Two equal rooms joined by two doors

The hard box 0 < x < 26, 0 < y < 12 has a thin hard wall at x = 13, open for 0 < y < 2 and 4 < y < 12. Bound the lowest levels of the continuum −∇².

Bounds, including those on the lowest level's shift, are rounded outwards (lower ones down, upper ones up). Gaps and the shift come from the printed numbers.

Without the wall, the first levels are 205π²/24336 = 0.08314 and 313π²/24336 = 0.12694. With the doors shut, the first is 313π²/24336 = 0.12694. At energy E, the mode sin qy with q = mπ/12 has κ = √(q² − E), and with unit value at the wall and zero at both ends, its slope drops there by D = 2κ coth 13κ.

Weinstein's method lowers the levels by relaxing ψ = 0 on the wall to the single condition ∫gψ dy = 0. Take g = 1 on (2, 2.25), 1 on (2.25, 3.75) and 4 on (3.75, 4), so that G = ∫g sin qy dy = [cos(2q) + 3 cos(15q/4) − 4 cos(4q)]/q. At E = 0.1:

m | κ | D | G | G²/D ≤
1 | 0.17737i | −0.3207 | 2.035 | −12.91
2 | 0.41732 | 0.8347 | 2.582 | 7.99
3 | 0.7189 | 1.438 | 1.347 | 1.27
4 | 0.9983 | 1.997 | −0.593 | 0.18
5 | 1.270 | 2.540 | −1.742 | 1.20
6 | 1.5386 | 3.077 | −1.419 | 0.66
7 | 1.805 | 3.610 | −0.203 | 0.02
8 | 2.0704 | 4.141 | 0.716 | 0.13
9 | 2.335 | 4.670 | 0.639 | 0.09
10 | 2.599 | 5.198 | −0.104 | 0.01

The later terms add at most 1.06, for a total of at most −0.3. A negative total means that the constraint removes the one level below E, so λ₁ ≥ 0.1. From above, let ψ solve −∇²ψ = Eψ in each room. Across the doors it is piecewise linear, with 0 at the ends and 0 at 1, 1 at 1.5, 3 at 4.5 and 6 at 8. Its transform is F = [−2 sin(q) + 4 sin(3q/2) − 2 sin(2q) − 6 sin(4q) + 36/7 sin(9q/2) + 33/14 sin(8q)]/q². At E = 0.103:

m | κ | D | F | F²D ≤
1 | 0.18564i | −0.4163 | 23.485 | −229.6
2 | 0.41371 | 0.8275 | −12.783 | 135.3
3 | 0.7168 | 1.434 | −2.735 | 10.8
4 | 0.9968 | 1.994 | 2.399 | 11.5
5 | 1.269 | 2.538 | 1.138 | 3.3
6 | 1.5377 | 3.075 | 1.810 | 10.1
7 | 1.8043 | 3.609 | 0.654 | 1.6
8 | 2.0697 | 4.139 | −1.650 | 11.3
9 | 2.334 | 4.668 | −1.026 | 5.0
10 | 2.598 | 5.196 | 0.220 | 0.3

The later terms add at most 27.5, for a total of at most −12.9. This has the sign of ∫|∇ψ|² − Eψ², so λ₁ ≤ 0.103. With several functions of each kind the sums become matrices, whose negative eigenvalues count the levels. The first row below starts afresh, with a constant g on each piece of wall and a single hat function in each door, and later rows subdivide these, most finely near the wall's tips. Levels that the first row already fixes to within 0.05% are left out.

functions g, ψ | λ₁ | λ₃ | λ₅ | λ₁'s gap/shift | time
1, 2 | 0.0988 to 0.1064 | 0.2142 to 0.2239 | 0.3197 to 0.3285 | 29% | 70 ms
6, 6 | 0.1003 to 0.1019 | 0.2164 to 0.2189 | 0.3203 to 0.3238 | 6.1% | 0.2 s
10, 13 | 0.10054 to 0.10078 | 0.2166 to 0.2170 | 0.3204 to 0.3210 | 0.91% | 0.2 s
20, 28 | 0.100595 to 0.100622 | 0.2166 to 0.2168 | 0.3205 to 0.3206 | 0.10% | 0.3 s

The shift of λ₁ from the shut room is 0.02631 to 0.02635, and the table divides by the first. This shift is also the splitting from the lowest odd state, since that ignores the doors.